Rabi model with a Stark term: which of two sectors lies lower

A doublet (σz = ±1, σ₊ = σ₋† = |↑⟩⟨↓|) couples to an untruncated oscillator a. In units of a's quantum,
H = a†a + 2.5σz + 0.1σz a†a + 0.8(a + a†)(σ₊ + σ₋).
E₁ is the lowest energy among the states that H connects to |0,↓⟩ (no quanta), and E₂ the same for |0,↑⟩. Enclose E₂ − E₁.

Bounds are rounded outwards (lower ones down, upper ones up), and pivots are rounded down. Gaps come from the printed numbers.

First sector. aσ₊ annihilates |0,↓⟩, and a†σ₊ and a†σ₋ alternately generate |0,↓⟩, |1,↑⟩, |2,↓⟩, |3,↑⟩, |4,↓⟩, …. In this chain d(n) = ⟨n|H|n⟩ and β(n) = ⟨n−1|H|n⟩², counting sites from 0.
|2j,↓⟩: d(2j) = 2j − 2.5 − 0.1(2j) = 1.8j − 2.5, β(2j) = 0.64(2j).
|2j+1,↑⟩: d(2j+1) = (2j+1) + 2.5 + 0.1(2j+1) = 2.2j + 3.6, β(2j+1) = 0.64(2j+1).
Thus d = −2.5, 3.6, −0.7, 5.8, 1.1, 8, 2.9, 10.2, … and β = 0, 0.64, 1.28, 1.92, 2.56, 3.2, 3.84, 4.48, ….

Second sector. aσ₋ annihilates |0,↑⟩, and a†σ₋ and a†σ₊ alternately generate |0,↑⟩, |1,↓⟩, |2,↑⟩, |3,↓⟩, |4,↑⟩, ….
|2j,↑⟩: d(2j) = 2j + 2.5 + 0.1(2j) = 2.2j + 2.5, β(2j) = 0.64(2j).
|2j+1,↓⟩: d(2j+1) = (2j+1) − 2.5 − 0.1(2j+1) = 1.8j − 1.6, β(2j+1) = 0.64(2j+1).
Thus d = 2.5, −1.6, 4.7, 0.2, 6.9, 2, 9.1, 3.8, … and β = 0, 0.64, 1.28, 1.92, 2.56, 3.2, 3.84, 4.48, ….

In the first sector, ψ = (50, −7, 5, −1) has Σψ² = 2575 and Σdψ² = −6250 + 176.4 − 17.5 + 5.8 = −6085.3, and the links subtract 2(350√0.64 + 35√1.28 + 5√1.92) ≥ 653, so ⟨H⟩ ≤ (−6085.3 − 653)/2575 ≤ −2.616. For any weight q > 0, a link can lower the energy by at most qψ(n)² + (β/q)ψ(n−1)², by a completed square. So H ≥ diag R, with R(n) = d(n) − q(n) − β(n+1)/q(n+1) and q(0) = 0. In the second sector, q(2j) = 2j and q(2j+1) = 0.5(2j+1) give
R(2j) = 2.2j + 2.5 − 2j − 1.28 = 0.2j + 1.22,
R(2j+1) = 1.8j − 1.6 − 0.5(2j+1) − 0.64 = 0.8j − 2.74.
Beyond site 4, R(n) ≥ R(5) = −1.14 ≥ x = −1.972, so there the pivots of H − x, eliminated inwards by p(n) = d(n) − x − β(n+1)/p(n+1), are at least q(n). From q(5) = 2.5, rounding down:
p(4): 8.872 − 3.2/2.5 → 7.592
p(3): 2.172 − 2.56/7.592 → 1.834
p(2): 6.672 − 1.92/1.834 → 5.625
p(1): 0.372 − 1.28/5.625 → 0.144
p(0): 4.472 − 0.64/0.144 → 0.027
All are positive, so E₂ ≥ −1.972 > −2.616 ≥ E₁.

Conversely, for E₂, ψ = (9, −50, 10, −7, 1) has Σψ² = 2731 and Σdψ² = 202.5 − 4000 + 470 + 9.8 + 6.9 = −3310.8, and the links subtract 2(450√0.64 + 500√1.28 + 70√1.92 + 7√2.56) ≥ 2067.7, so ⟨H⟩ ≤ (−3310.8 − 2067.7)/2731 ≤ −1.969. For E₁, q(2j) = 0.625(2j) and q(2j+1) = 2j+1 give
R(2j) = 1.8j − 2.5 − 0.625(2j) − 0.64 = 0.55j − 3.14,
R(2j+1) = 2.2j + 3.6 − (2j+1) − 1.024 = 0.2j + 1.576.
Beyond site 3, R(n) ≥ R(4) = −2.04 ≥ x = −2.619, and from q(4) = 2.5:
p(3): 8.419 − 2.56/2.5 → 7.395
p(2): 1.919 − 1.92/7.395 → 1.659
p(1): 6.219 − 1.28/1.659 → 5.447
p(0): 0.119 − 0.64/5.447 → 0.001
Hence 0.644 ≤ E₂ − E₁ ≤ −1.969 + 2.619 = 0.65.

With more digits, and the two gaps' sum relative to the splitting of about 0.647:
last site kept | E₁ | E₂ | both gaps/splitting | decided | time
1 | [−2.624, −2.603] | [−2.38, −1.75] | 1.0 | yes | 6 ms
2 | [−2.6226, −2.6153] | [−1.980, −1.937] | 0.078 | yes | 5 ms
3 | [−2.61753, −2.61722] | [−1.979, −1.964] | 0.024 | yes | 5 ms
4 | [−2.617466, −2.617420] | [−1.97077, −1.96976] | 0.0016 | yes | 6 ms
6 | [−2.61744115, −2.61744093] | [−1.9704243, −1.9704150] | 1.5e-5 | yes | 6 ms
So 0.6470166 ≤ E₂ − E₁ ≤ 0.6470262 from the last row, against 0.9 without the coupling. The last row's upper states have ⟨a†a⟩ ≈ 0.0414 and ⟨σz⟩ ≈ −0.958, against ⟨a†a⟩ ≈ 1.05 and ⟨σz⟩ ≈ −0.866 (uncertified).

With the couplings scaled by λ:
λ | E₂ − E₁
0.25 | [0.884, 0.885]
0.5 | [0.836, 0.837]
0.75 | [0.757, 0.758]
1 | [0.647, 0.648]
1.25 | [0.507, 0.508]
1.5 | [0.344, 0.345]
2 | [0.0626, 0.0627]